Weighted clusters for the spin-1/2 XXZ model on the triangle-decorated hyperoctagon lattice, J = (−1, −0.6), Δ = −4

Spins 1/2 sit on the infinite hyperoctagon lattice with an extra site joined to both ends of every bond. Its 3D cell has ten sites (A1 to A4, B1 to B6), and A3(0,1,0) is A3 shifted by (0,1,0) cells. Each cell's 18 bonds form two symmetry classes:
class 1, J₁ = −1: A1–A2, A1–A3(0,1,0), A1–A4(0,0,−1), A2–A3, A2–A4, A3–A4(1,0,0) (original bonds, making a connected net)
class 2, J₂ = −0.6: A1–B1, A1–B2(0,1,0), A1–B4(0,0,−1), A2–B1, A2–B3, A2–B6, A3–B2, A3–B3, A3–B5, A4–B4, A4–B5(−1,0,0), A4–B6 (making a connected net)
H = Σ J (SˣᵢSˣⱼ + SʸᵢSʸⱼ + Δ SᶻᵢSᶻⱼ) counts each bond once, with Δ = −4 and ħ = 1. Bound the ground-state energy per site, e.

Bounds are rounded outwards (lower ones down, upper ones up). Unless stated otherwise, gaps and percentages come from the printed numbers.

Let t₁, t₂ be the means of ⟨SˣSˣ + SʸSʸ⟩ over each class and z₁, z₂ those of ⟨SᶻSᶻ⟩ over each class. Then e = −0.6 t₁ − 0.72 t₂ + 2.4 z₁ + 2.88 z₂. One bond splits by its total Sᶻ, with levels −1.5, −0.5, 1 in class 1; −0.9, −0.3, 0.6 in class 2. Term by term, e ≥ −(3/5) × 1.5 − (6/5) × 0.9 = −1.9800.

Any state bounds e from above. These repeat a unit along the given cell vectors, perhaps with commuting or disjoint gates on top, so that interval arithmetic can evaluate them on the infinite lattice.
optimized unit | repeated by | e ≤
20 unentangled spins | (1,1,0) (1,0,1) (0,1,1) | −0.6179
20 spins with 36 commuting gates exp(−iθSᶻSᶻ), one a bond, in local axes | (1,1,0) (1,0,1) (0,1,1) | −0.6587
one 16-site and four 1-site clusters | (1,1,0) (1,0,1) (0,1,1) | −0.6449
one 16-site and four 1-site clusters joined by four 4-site gates | (1,1,0) (1,0,1) (0,1,1) | −0.6661

For Anderson's cluster bound, spread one cell's total couplings, −6 for t₁, −7.2 for t₂, 24 for z₁ and 28.8 for z₂, over the matching terms in a cluster, to make an operator W. Averaged over its symmetry copies, ⟨W⟩ = 10e in the ground state, so e ≥ λ/10 for its lowest eigenvalue λ. The weights can be tuned, and other terms added with weights that cancel over equivalent places, since neither changes that average. These are six of 43 clusters tried with tuned weights, each the best trade-off of bound and simplicity in its size range, except V, picked as a weaker contrast:
I, A1 with four of its six neighbours: A1, A3(0,1,0), A4(0,0,−1), B2(0,1,0), B4(0,0,−1)
II, A1 with its six neighbours: A1, A2, A3(0,1,0), A4(0,0,−1), B1, B2(0,1,0), B4(0,0,−1)
III, B1 with its two neighbours and six further sites: B1, A1, A2, B2(0,1,0), B4(0,0,−1), A3(0,1,0), A4(0,0,−1), B3, B6
IV, B1 with its two neighbours and eight further sites: B1, A1, A2, B3, B6, B2(0,1,0), B4(0,0,−1), A3, A4, A3(0,1,0), A4(0,0,−1)
V, a class-1 decagon with two of its 30 neighbours: A1, A2, A3, A4(1,0,0), A2(1,0,0), A1(1,0,0), A4(1,0,−1), A3(0,0,−1), A2(0,0,−1), A4(0,0,−1), B6(1,0,0), B6(0,0,−1)
VI, B1 with its two neighbours and ten further sites: B1, A1, A2, B2(0,1,0), B4(0,0,−1), A3(0,1,0), A4(0,0,−1), B3, B6, A3, A4, B5, B5(−1,0,0)

The table has certified lower bounds on e, with the number of free weights in brackets. The gap is from a row's best bound to the best trial state's energy, relative to that energy's magnitude, 0.6661.
cluster | sites | bonds by class | equal weights | tuned weights | added pair terms | added four-site terms | gap | seconds
I | 5 | 2+4 | −0.8584 | −0.8009 (2) | none free | none free | 20% | <0.1
II | 7 | 3+6 | −0.8063 | −0.7222 (2) | none free | none free | 8.4% | 0.1
III | 9 | 3+8 | −0.8743 | −0.7169 (10) | −0.7124 (24) | not run | 7.0% | 0.4
IV | 11 | 5+10 | −0.7786 | −0.7080 (6) | −0.7003 (14) | not run | 5.1% | 1
V | 12 | 10+4 | −1.1942 | −0.8439 (4) | −0.8308 (12) | not run | 25% | 1
VI | 13 | 5+12 | −0.8233 | −0.7055 (16) | −0.6998 (54) | not run | 5.1% | 20
On VI, tuned weights close 75% of the gap from −0.8233 and added pair terms 3.6%. The 11 sites of IV beat the 12 of V by 0.1305.

Number the sites of IV from 1 to 11. Each row's terms share its weight evenly.
for | terms | equal weight | mean in a ground state of that W | tuned weight
t₁ | 2–3 | −1.2 | 0.159 | −1.2
t₁ | 2–10, 2–11, 3–8, 3–9 | −4.8 | 0.247 | −4.8
t₂ | 1–2, 1–3 | −1.44 | 0.217 | −2.2
t₂ | 2–6, 2–7, 3–4, 3–5 | −2.88 | 0.161 | −6.1
t₂ | 4–8, 5–9, 6–10, 7–11 | −2.88 | 0.374 | 1.1
z₁ | 2–3 | 4.8 | −0.092 | 11.1
z₁ | 2–10, 2–11, 3–8, 3–9 | 19.2 | −0.124 | 12.9
z₂ | 1–2, 1–3 | 5.76 | −0.060 | 11.5
z₂ | 2–6, 2–7, 3–4, 3–5 | 11.52 | 0.042 | 9.2
z₂ | 4–8, 5–9, 6–10, 7–11 | 11.52 | −0.163 | 8.1
Equal weights let z₂ be −0.163 on 4–8 but 0.042 on the equivalent 2–6. Tuning gives these two terms the weights 2.0 and 2.3, and both means become −0.035 in a mixture of the tuned W's lowest states. For total Sᶻ = 1/2, 3/2, 5/2, 7/2, 9/2, W's lowest levels are −7.0797, −6.9598, −6.5755, −5.5157, −1.5670, and no other sector goes below the least of them. With these rounded weights, interval Cholesky factorization proves W ≥ −7.0797, so e ≥ −0.7080.

That optimum still tells apart operators that the lattice makes equivalent. Added terms equalize the sets (a), (b) and (c) in turn, each the best of up to four tried, using five of the eight further free weights.
set | added terms | mean just before its turn | weight
(a) | Sᶻ₁Sᶻ₈, Sᶻ₁Sᶻ₉, Sᶻ₁Sᶻ₁₀, Sᶻ₁Sᶻ₁₁ | 0.002 | −2.1
(a) | Sᶻ₂Sᶻ₄, Sᶻ₂Sᶻ₅, Sᶻ₃Sᶻ₆, Sᶻ₃Sᶻ₇ | 0.017 | 3.3
(a) | Sᶻ₅Sᶻ₈, Sᶻ₄Sᶻ₉, Sᶻ₇Sᶻ₁₀, Sᶻ₆Sᶻ₁₁ | −0.004 | −1.2
(b) | SˣSˣ + SʸSʸ on 1–4, 1–5, 1–6, 1–7 | 0.249 | −0.7
(b) | SˣSˣ + SʸSʸ on 4–5, 6–7 | 0.300 | 0.7
(c) | SˣSˣ + SʸSʸ on 1–8, 1–9, 1–10, 1–11 | 0.104 | −0.7
(c) | SˣSˣ + SʸSʸ on 2–4, 2–5, 3–6, 3–7 | 0.119 | 0.2
(c) | SˣSˣ + SʸSʸ on 4–9, 5–8, 6–11, 7–10 | 0.118 | 0.5
The ten earlier weights are now −0.8, −5.2, −1.3, −7.4, 1.5, 13.8, 10.2, 14.7, 7.9, 6.2. With this rounding, W ≥ −7.0204, so e ≥ −0.7021, a gain of 0.0059. With unrounded weights, the three steps bring 69%, 22% and 9% of the gain. The table's −0.7003 comes from a separate certificate, with all 14 free weights tuned to seven decimals.

The best lower bound is the table's entry for VI with added pair terms, whose certificate isn't printed. So −0.6998 ≤ e ≤ −0.6661, which is 0.0482 to 0.0819 below the unentangled state's −0.6179. Diagonalizing 10 sites with periods (1,0,0) (0,1,0) (0,0,1) gives an uncertified −0.6565, which the upper bound rules out for the infinite lattice.
uncertified mean | optimum of cluster VI | best trial state | difference × coefficient in e
t₁ | 0.1645 | 0.1007 | 0.0383
t₂ | 0.1760 | 0.1350 | 0.0295
z₁ | −0.1558 | −0.1862 | −0.0730
z₂ | −0.0348 | −0.0214 | 0.0386
The last column adds up to 0.0334, which differs from cluster VI's gap of 0.0337 owing to rounding.

Retuning cluster IV, without added terms, at other values of Δ gives these bounds, beside its uncertified means:
Δ | e ≥ | t₁ | t₂ | z₁ | z₂
−7 | −1.1028 | 0.08 | 0.10 | −0.22 | −0.01
−6 | −0.9647 | 0.10 | 0.12 | −0.20 | −0.02
−5 | −0.8321 | 0.13 | 0.15 | −0.18 | −0.03
−3 | −0.5964 | 0.20 | 0.23 | −0.12 | −0.04
−2 | −0.5019 | 0.23 | 0.27 | −0.08 | −0.05
0 | −0.3700 | 0.27 | 0.29 | −0.03 | −0.04
Used as a trial state at another Δ, the original ground state has energy e + (−0.6 z₁ − 0.72 z₂)(Δ + 4), which can't be below that row's bound. Since e ≤ −0.6661, Δ = −2 gives 0.6 z₁ + 0.72 z₂ ≤ (−0.5019 + 0.6661)/(−2) ≤ −0.082 and Δ = −7 gives 0.6 z₁ + 0.72 z₂ ≥ (−1.1028 + 0.6661)/3 ≥ −0.146.